Be₂He⁹⁺ as a scalene triangle: a two-sided bound from Temple's inequality, with the next level bounded by Sturmians

An electron moves around these fixed nuclei, with positions (x, y, z) in bohr:
  1: charge 2 at (−0.35, 0.03, 0)
  2: charge 4 at (−0.11, −0.03, 0)
  3: charge 4 at (0.16, 0.03, 0)
E is the ground-state energy. In atomic units, without the constant repulsion between the nuclei, H = −∇²/2 + V, where V is the sum over the nuclei of −(charge)/(distance from the nucleus). Write Δ for ∇².
A variational calculation with many Gaussians gives E ≈ −28.172 (computed). It guides the search, but the proof does not rely on it. The task is to bound E from both sides, without a basis set. Proved bounds are rounded outwards at each step, and the window comes from the printed bounds.

Let E₁ be the next level among states that are even in z, as the lowest one is. On these states (H − E)(H − E₁) ≥ 0, as no level lies between. For a trial state with mean ⟨H⟩ < E₁ and variance σ² = ⟨H²⟩ − ⟨H⟩², that gives
  ⟨H⟩ − σ²/(E₁ − ⟨H⟩) ≤ E ≤ ⟨H⟩ (Temple's inequality).
E₁ may be replaced by a proved lower bound that is still above ⟨H⟩, but not by a variational estimate, which is too high. So first bound E₁ from below.

Let T = (k² − ∇²)/2. By the Birman–Schwinger principle, H has as many levels below −k²/2 as −kT⁻¹V has eigenvalues above k. For one nucleus of charge Z, that operator's eigenvalues are Z/n, and its eigenfunctions are the Sturmians of shell n, which are hydrogen-like orbitals that all have the exponent k. Keep the shells n ≤ N on each nucleus, and raise its other eigenvalues to Z/(N + 1). In the inner product ⟨f|T|g⟩, that gives
  −kT⁻¹V ≤ C + F,
where the number C is the sum of Z/(N + 1) over the nuclei, and F is the sum of Z(1/n − 1/(N + 1)) times the projection on each shell that is kept. F has finite rank, so its eigenvalues are those of a small matrix of the Sturmians' overlaps. These are polynomials times exponentials, such as (1 + kR) exp(−kR) for two 1s Sturmians a distance R apart. If C plus F's second largest eigenvalue on these states is at most k, then E₁ ≥ −k²/2. Each step tries one more shell on each group of nuclei, up to N = 3, and keeps the best if it gains enough. Here are the smallest such k, rounded up, as shells are added, where N is listed for the groups of nuclei {1}, {2} and {3}:
  N | size of the matrix | C | k | F's two largest eigenvalues | −k²/2, rounded down
  1, 1, 1 | 3 | 5.000 | 6.28 | 3.200, 1.274 | −19.8
  2, 1, 1 | 6 | 4.667 | 6.06 | 3.492, 1.393 | −18.4 (kept)
  1, 2, 1 | 6 | 4.333 | 6.13 | 3.849, 1.789 | −18.8
  1, 1, 2 | 6 | 4.333 | 6.09 | 3.831, 1.749 | −18.6
  3, 1, 1 | 12 | 4.500 | 6.01 | 3.651, 1.506 | −18.1
  2, 2, 1 | 9 | 4.000 | 5.92 | 4.155, 1.919 | −17.6
  2, 1, 2 | 9 | 4.000 | 5.83 | 4.141, 1.828 | −17.0 (kept)
  3, 1, 2 | 15 | 3.833 | 5.75 | 4.313, 1.913 | −16.6
  2, 2, 2 | 12 | 3.333 | 5.64 | 4.830, 2.305 | −16.0 (kept)
  2, 1, 3 | 15 | 3.667 | 5.8 | 4.468, 2.127 | −16.9
One more step, not shown, raises the bound by less than 5% of its distance from the computed E, so it is not kept. At k = 5.64, the condition was verified in interval arithmetic, which proves E₁ ≥ −16.

Terms that are alike share a coefficient, and are written as sums:
  Σ is over all the nuclei
  Σ_A is over nucleus 1
  Σ_C is over nucleus 3
  Σ_K is over the pair (1, 2), 0.25 apart
  Σ_L is over the pair (2, 3), 0.28 apart
  Σ_M is over the pair (1, 3), 0.51 apart
Inside a sum, a is the electron's distance from the first nucleus and b from the second. So |∇a| = 1 and Δa = 2/a, and c = ∇a·∇b is the cosine of the angle between the directions to the two nuclei. Also r² = x² + y² + z².

Now take ψ = P, with P a combination of Slater-like functions, so that Hψ = VP − ΔP/2. The variance is the mean square of Hψ/ψ − ⟨H⟩, the deviation of the local energy. The tables of regions show where that is large, but do not steer the search. Each round scans a fixed list of functions, with exponents and constants sized from the variational calculation, skipping any that are nearly combinations of those in use. Of the candidates that do not raise ⟨H⟩ too far, it keeps the one that gives the least σ². The others shown are sampled afterwards, favouring a low σ² or ⟨H⟩ but leaving out near-ties with the one kept. These rounds are only computed, and the last state is then treated rigorously.

Using the computed E, draw an exponent at random near 0.9√(−2E), and round it. Start with equal orbitals on all the nuclei, P = Σ(exp(−6.6a)).
Then ⟨H⟩ ≈ −26.4 and σ² ≈ 170. Temple's correction is about 170/10 ≈ 17.

Round 1. The variance comes from these regions:
  region | probability | share of σ² | mean deviation there
  within 0.1 of nucleus 1 | 4% | 69% | 35
  within 0.1 of nucleus 2 | 6% | 3% | −3
  within 0.1 of nucleus 3 | 4% | 10% | 9
  in between | 83% | 18% | −2
  over 0.5 from every nucleus | 3% | under 0.5% | 0.3
Some of the candidates have these Laplacians:
  f = Σ_C(exp(−6.6a)/(0.5 + a)), Δf = Σ_C((−13.2/(a(0.5 + a)) + 43.56/(0.5 + a) − 2/(a(0.5 + a)²) + 13.2/(0.5 + a)² + 2/(0.5 + a)³) exp(−6.6a)).
  f = Σ_L(exp(−1.32a − 5.28b)), Δf = Σ_L((−2.64/a − 10.56/b + 1.7424(17 + 8c)) exp(−1.32a − 5.28b)).
  f = Σ_L(exp(−3.3a − 3.3b)), Δf = Σ_L((−6.6/a − 6.6/b + 21.78(1 + c)) exp(−3.3a − 3.3b)).
  f = Σ_K((a − b) exp(−6.6a)), Δf = Σ_K((2/a − 13.2(a − b)/a − 2/b + 13.2(c − 1) + 43.56(a − b)) exp(−6.6a)).
With the coefficients that minimize σ² for each of the 90 candidates, the results include:
  function | its coefficient | ⟨H⟩ | σ²
  Σ_C(exp(−6.6a)/(0.5 + a)) | no gain (meaning under about 1%)
  Σ_L(exp(−1.32a − 5.28b)) | 4.1 | −26.77 | 88.0
  Σ_L(exp(−3.3a − 3.3b)) | 9.0 | −27.94 | 13.2
  Σ_K((a − b) exp(−6.6a)) | 2.1 | −27.66 | 44.6
Keep Σ_L(exp(−3.3a − 3.3b)). Rounded, P = Σ(exp(−6.6a)) + 9 Σ_L(exp(−3.3a − 3.3b)).
Then ⟨H⟩ ≈ −27.9 and σ² ≈ 13. Temple's correction is about 13/12 ≈ 1.1.

Round 2. The variance comes from these regions:
  region | probability | share of σ² | mean deviation there
  within 0.1 of nucleus 1 | 1% | 19% | 5
  within 0.1 of nucleus 2 | 6% | 23% | −4
  within 0.1 of nucleus 3 | 6% | 6% | 1.4
  in between | 84% | 51% | 0.1
  over 0.5 from every nucleus | 3% | 1% | 1.9
Some of the candidates have these Laplacians:
  f = Σ_K(exp(−6.6b)/(0.5 + a)), Δf = Σ_K((−13.2/(b(0.5 + a)) + 43.56/(0.5 + a) − 2/(a(0.5 + a)²) + 13.2c/(0.5 + a)² + 2/(0.5 + a)³) exp(−6.6b)).
  f = Σ_A(a² exp(−6.6a)), Δf = Σ_A((6 − 39.6a + 43.56a²) exp(−6.6a)).
  f = Σ_L(b exp(−6.6a)), Δf = Σ_L((2/b − 13.2b/a + 43.56b − 13.2c) exp(−6.6a)).
  f = Σ_K(exp(−3.3a − 6.6b)), Δf = Σ_K((−6.6/a − 13.2/b + 10.89(5 + 4c)) exp(−3.3a − 6.6b)).
  f = Σ_C(exp(−6.6a)), Δf = Σ_C((43.56 − 13.2/a) exp(−6.6a)).
  f = Σ_K(exp(−1.32a − 5.28b)), Δf = Σ_K((−2.64/a − 10.56/b + 1.7424(17 + 8c)) exp(−1.32a − 5.28b)).
With the coefficients that minimize σ² for each of the 89 candidates, the results include:
  function | its coefficient | ⟨H⟩ | σ²
  Σ_K(exp(−6.6b)/(0.5 + a)) | 1.1 | −28.09 | 7.03
  Σ_A(a² exp(−6.6a)) | no gain
  Σ_L(b exp(−6.6a)) | 4.7 | −28.07 | 4.81
  Σ_K(exp(−3.3a − 6.6b)) | 3.4 | −28.08 | 6.85
  Σ_C(exp(−6.6a)) | no gain
  Σ_K((a − b) exp(−6.6a)) | 1.9 | −28.08 | 3.52
  Σ_K(exp(−1.32a − 5.28b)) | 3.1 | −28.13 | 4.46
Keep Σ_K((a − b) exp(−6.6a)). Rounded, P = Σ(exp(−6.6a)) + 4 Σ_L(exp(−3.3a − 3.3b)) + 1.9 Σ_K((a − b) exp(−6.6a)).
Then ⟨H⟩ ≈ −28.08 and σ² ≈ 3.6. Temple's correction is about 3.6/12 ≈ 0.30.

Round 3. The variance comes from these regions:
  region | probability | share of σ² | mean deviation there
  within 0.1 of nucleus 1 | 1% | 7% | −0.2
  within 0.1 of nucleus 2 | 7% | 18% | −2.3
  within 0.1 of nucleus 3 | 5% | 24% | 3.1
  in between | 84% | 47% | −0.1
  over 0.5 from every nucleus | 3% | 4% | 2.0
Some of the candidates have these Laplacians:
  f = Σ_C(a² exp(−20a)), Δf = Σ_C((6 − 120a + 400a²) exp(−20a)).
  f = Σ_K((a − b)² exp(−3.3a − 3.3b)), Δf = Σ_K((4(a − b)/a − 6.6(a − b)²/a − 4(a − b)/b − 6.6(a − b)²/b + 4(1 − c) + 21.78(1 + c)(a − b)²) exp(−3.3a − 3.3b)).
  f = r² exp(−6.6√(0.2 + r²)), Δf = (6 + 43.56r⁴/(0.2 + r²) + 6.6r⁴/((0.2 + r²)√(0.2 + r²)) − 46.2r²/√(0.2 + r²)) exp(−6.6√(0.2 + r²)).
  f = Σ_M(a exp(−6.6b)), Δf = Σ_M((2/a − 13.2a/b + 43.56a − 13.2c) exp(−6.6b)).
  f = Σ_M((a − b)² exp(−3.3a − 3.3b)), Δf = Σ_M((4(a − b)/a − 6.6(a − b)²/a − 4(a − b)/b − 6.6(a − b)²/b + 4(1 − c) + 21.78(1 + c)(a − b)²) exp(−3.3a − 3.3b)).
With the coefficients that minimize σ² for each of the 88 candidates, the results include:
  function | its coefficient | ⟨H⟩ | σ²
  Σ_C(a² exp(−20a)) | 13 | −28.081 | 3.34
  Σ_L(b exp(−6.6a)) | 1.4 | −28.109 | 2.05
  Σ_K((a − b)² exp(−3.3a − 3.3b)) | 1.2 | −28.083 | 3.45
  r² exp(−6.6√(0.2 + r²)) | −3.8 | −28.096 | 3.33
  Σ_M(a exp(−6.6b)) | −0.57 | −28.148 | 2.17
  Σ_M((a − b)² exp(−3.3a − 3.3b)) | −6.0 | −28.147 | 1.20
Keep Σ_M((a − b)² exp(−3.3a − 3.3b)). Rounded, P = Σ(exp(−6.6a)) + 2.4 Σ_L(exp(−3.3a − 3.3b)) + 1.1 Σ_K((a − b) exp(−6.6a)) − 6 Σ_M((a − b)² exp(−3.3a − 3.3b)).
Then ⟨H⟩ ≈ −28.146 and σ² ≈ 1.2. Temple's correction is about 1.2/12 ≈ 0.10.

Round 4. The variance comes from these regions:
  region | probability | share of σ² | mean deviation there
  within 0.1 of nucleus 1 | 1% | 2% | −0.2
  within 0.1 of nucleus 2 | 7% | 33% | −0.2
  within 0.1 of nucleus 3 | 5% | 4% | −0.4
  in between | 84% | 48% | within ±0.05
  over 0.5 from every nucleus | 3% | 13% | 2.3
Some of the candidates have these Laplacians:
  f = Σ_L(exp(−5a − 5b)), Δf = Σ_L((−10/a − 10/b + 50 + 50c) exp(−5a − 5b)).
  f = Σ_K(a exp(−6.6b)), Δf = Σ_K((2/a − 13.2a/b + 43.56a − 13.2c) exp(−6.6b)).
  f = Σ_K(a² exp(−6.6b)), Δf = Σ_K((6 − 13.2a²/b + 43.56a² − 26.4ac) exp(−6.6b)).
  f = Σ_M(exp(−3.3a − 6.6b)), Δf = Σ_M((−6.6/a − 13.2/b + 10.89(5 + 4c)) exp(−3.3a − 6.6b)).
With the coefficients that minimize σ² for each of the 87 candidates, the results include:
  function | its coefficient | ⟨H⟩ | σ²
  Σ_L(exp(−5a − 5b)) | −0.22 | −28.140 | 1.11
  Σ_K(a exp(−6.6b)) | −0.66 | −28.158 | 0.618
  Σ_K(a² exp(−6.6b)) | −1.6 | −28.165 | 0.473
  r² exp(−6.6√(0.2 + r²)) | −3.9 | −28.167 | 0.817
  Σ_M(exp(−3.3a − 6.6b)) | 0.53 | −28.153 | 1.06
Keep Σ_K(a² exp(−6.6b)). Rounded, P = Σ(exp(−6.6a)) + 2.5 Σ_L(exp(−3.3a − 3.3b)) + 0.9 Σ_K((a − b) exp(−6.6a)) − 7.4 Σ_M((a − b)² exp(−3.3a − 3.3b)) − 1.6 Σ_K(a² exp(−6.6b)).
Then ⟨H⟩ ≈ −28.165 and σ² ≈ 0.48. Temple's correction is about 0.48/12 ≈ 0.040.

Round 5. The variance comes from these regions:
  region | probability | share of σ² | mean deviation there
  within 0.1 of nucleus 1 | 2% | 2% | −0.2
  within 0.1 of nucleus 2 | 7% | 19% | 0.2
  within 0.1 of nucleus 3 | 5% | 15% | 0.1
  in between | 84% | 62% | within ±0.05
  over 0.5 from every nucleus | 2% | 2% | 0.4
Some of the candidates have these Laplacians:
  f = y² exp(−10√(0.2 + r²)), Δf = (2 + 100r²y²/(0.2 + r²) + 10r²y²/((0.2 + r²)√(0.2 + r²)) − 70y²/√(0.2 + r²)) exp(−10√(0.2 + r²)).
  f = Σ_L((a² − b²) exp(−10a)), Δf = Σ_L((−60a + 20b²/a + 100a² − 100b² + 40bc) exp(−10a)).
  f = y exp(−6.6√(0.2 + r²))/(0.2 + r²), Δf = (−33y/((0.2 + r²)√(0.2 + r²)) − 10y/(0.2 + r²)² + 43.56r²y/(0.2 + r²)² + 33r²y/((0.2 + r²)²√(0.2 + r²)) + 8r²y/(0.2 + r²)³) exp(−6.6√(0.2 + r²)).
  f = Σ_L(exp(−3.3a − 3.3b)/(a + b)), Δf = Σ_L((−6.6/(a(a + b)) − 6.6/(b(a + b)) + 21.78(1 + c)/(a + b) − 2/(a(a + b)²) − 2/(b(a + b)²) + 13.2(1 + c)/(a + b)² + 4(1 + c)/(a + b)³) exp(−3.3a − 3.3b)).
  f = Σ_L(ab exp(−5a − 5b)), Δf = Σ_L((2a/b + 2b/a − 10a(2 + c) − 10b(2 + c) + 2c + 50ab(1 + c)) exp(−5a − 5b)).
With the coefficients that minimize σ² for each of the 86 candidates, the results include:
  function | its coefficient | ⟨H⟩ | σ²
  y² exp(−10√(0.2 + r²)) | no gain
  Σ_K(exp(−3.3a − 6.6b)) | no gain
  Σ_L((a² − b²) exp(−10a)) | no gain
  y exp(−6.6√(0.2 + r²))/(0.2 + r²) | −0.45 | −28.1674 | 0.410
  Σ_L(exp(−3.3a − 3.3b)/(a + b)) | −0.038 | −28.1654 | 0.228
  Σ_L(ab exp(−5a − 5b)) | 2.3 | −28.1638 | 0.362
  Σ_M(exp(−3.3a − 6.6b)) | −0.34 | −28.1652 | 0.439
Keep Σ_L(exp(−3.3a − 3.3b)/(a + b)). Rounded, P = Σ(exp(−6.6a)) + 2.6 Σ_L(exp(−3.3a − 3.3b)) + 0.93 Σ_K((a − b) exp(−6.6a)) − 7 Σ_M((a − b)² exp(−3.3a − 3.3b)) − 1.6 Σ_K(a² exp(−6.6b)) − 0.04 Σ_L(exp(−3.3a − 3.3b)/(a + b)).
Then ⟨H⟩ ≈ −28.165 and σ² ≈ 0.23. Temple's correction is about 0.23/12 ≈ 0.019.
One more round still finds a gain, but only five rounds were planned, so stop here.

For the last state kept, integration with interval arithmetic on boxes, with separate bounds at the nuclei and far away, gives −28.1665 ≤ ⟨H⟩ ≤ −28.1633 and σ² ≤ 0.234. Temple's correction is at most 0.234/12.1 ≤ 0.0194, which proves −28.1859 ≤ E ≤ −28.1633, a window of 0.023.